Anharmonic zero-point energy of OCSe

In dimensionless normal coordinates q ∈ ℝ⁴, without rotational and Coriolis terms, model OCSe by H = Σωᵢ(pᵢ² + qᵢ²)/2 + V₃ + V₄ + 0.5Σqᵢ⁶, with pᵢ = −i∂ᵢ. In cm⁻¹, ω₁ = 2082 (C–O stretch), ω₂ = 655 (C–Se stretch), ω₃ = 473 (bend) and ω₄ = 473 (bend), and

V₃ = −101q₁³ − 82q₁²q₂ + 39q₁q₂² + 142(q₁q₃² + q₁q₄²) − 26q₂³ + 30(q₂q₃² + q₂q₄²),
V₄ = 8.1q₁⁴ + 4.3q₁²q₂² − 36(q₁²q₃² + q₁²q₄²) + 1.3q₂⁴ − 3(q₂²q₃² + q₂²q₄²) + 5.7(q₃⁴ + q₄⁴) + 11q₃²q₄².

These are the leading terms, rounded, of a fit to B3LYP/def2-TZVPP gradients, and the sextic wall is added by hand. Bound the lowest eigenvalue E. All claims are about this model, not about experiment.

Bounds, including any figure marked "at least", are rounded outwards (lower ones down, upper ones up), and the threshold for t is rounded up. Widths and percentages come from the printed numbers.

The wall is needed. Without it, the potential along q = t(−1, 0, 1, 0) is 1277.5t² − 41t³ − 22.2t⁴, negative beyond t = 6.72, so a wave packet moved out there has arbitrarily low energy.

The harmonic ground state has energy 1841.5, plus ¾(8.1 + 1.3 + 11.4) + ¼(4.3 − 72 − 6 + 11) = −0.075 from V₄ and 3.75 from the wall. So E ≤ 1845.175. At second order, V₃'s mean slopes lower this by 10²/4164 + 50²/1310 = 1.932, and its three-quantum states by 5.555 (1.665 from q₁q₃²). The result, 1837.688, is no bound.

For polynomials Wᵢ(q), ‖(∂ᵢ + Wᵢ)ψ‖² ≥ 0 says that pᵢ² ≥ ∂ᵢWᵢ − Wᵢ². So E ≥ L if the potential plus Σωᵢ(∂ᵢWᵢ − Wᵢ²)/2 − L is a sum of squares. A semidefinite program finds W and Gram matrices of sizes 16, 8, 8 and 3, which are then made exact and checked. The slack is the distance from L to the best upper bound, 1837.49, relative to the 7.69 by which the harmonic state lies above that.

terms in Wᵢ | coefficients | L | slack | time
linear | 8 | 1067.5 | 10000% | 100 ms
linear, and qᵢ², qᵢ³ | 14 | 1606.6 | 3000% | 100 ms
any quadratic (without qᵢ³) | 22 | 1615.0 | 2890% | 100 ms
cubic in qᵢ and one other mode | 42 | 1835.1 | 31% | 100 ms
any cubic | 48 | 1835.3 | 28% | 200 ms

Ritz's method gives E ≤ 1843.18 with up to 2 quanta (15 states), 1837.53 with up to 4 quanta (70 states), 1837.50 with up to 6 quanta (210 states) and 1837.49 with up to 14 quanta (3060 states).

The last certificate's largest terms are

W₁ ≈ 0.997q₁ − 0.048q₁² + 0.045q₃² + 0.045q₄² − 0.037q₁q₂
W₂ ≈ 1.009q₂ − 0.077 − 0.039q₂² + 0.024q₃² + 0.024q₄²
W₃ ≈ 0.994q₃ + 0.106q₁q₃ + 0.029q₂q₃ − 0.027q₁²q₃ + 0.01q₃³
W₄ ≈ 0.994q₄ + 0.106q₁q₄ + 0.029q₂q₄ − 0.027q₁²q₄ + 0.01q₄³

To first order, 142q₁q₃² calls for 2·142/3028 = 0.094 as the coefficient of q₁q₃ in W₃; the optimum has 0.11. The dual program is a relaxation: it minimizes the energy over moments of q that obey just these inequalities. The next table gives the fall in L when one Wᵢ alone is kept linear, and uncertified moments for linear W / cubic W / the best Ritz state.

mode | loss | ⟨q⟩ | ⟨q²⟩ | ⟨q⁴⟩
1 (2082) | 330 | −0.161 / −0.006 / −0.006 | 0.963 / 0.510 / 0.508 | 17.69 / 0.80 / 0.77
2 (655) | 19 | 0.043 / 0.077 / 0.075 | 0.553 / 0.509 / 0.506 | 6.08 / 0.78 / 0.77
3 (473) | 1.7 | 0 | 1.089 / 0.503 / 0.499 | 22.40 / 0.79 / 0.74
4 (473) | 1.7 | 0 | 1.089 / 0.503 / 0.499 | 22.40 / 0.79 / 0.74

Of the first row's slack, the second row (one-mode terms) removes 70%, and the fourth (those and pairs of modes) 99.69%. For this model of OCSe, 1835.3 ≤ E ≤ 1837.49, a width of 0.12% of E. The harmonic value 1841.5 is too high by at least 4.0, and the second-order one is too high by at least 0.19. With the wall raised from 0.5, the same methods give [1840.1, 1844.8] (width 4.7) at 1.5 and [1855, 1868] (width 13) at 5.

Gaps and ratios use the printed bounds unless stated. Intermediate decimals and uncertified values are each rounded from full precision. The final lower bound is the row 'any cubic', and needs its whole certificate, not just the terms printed.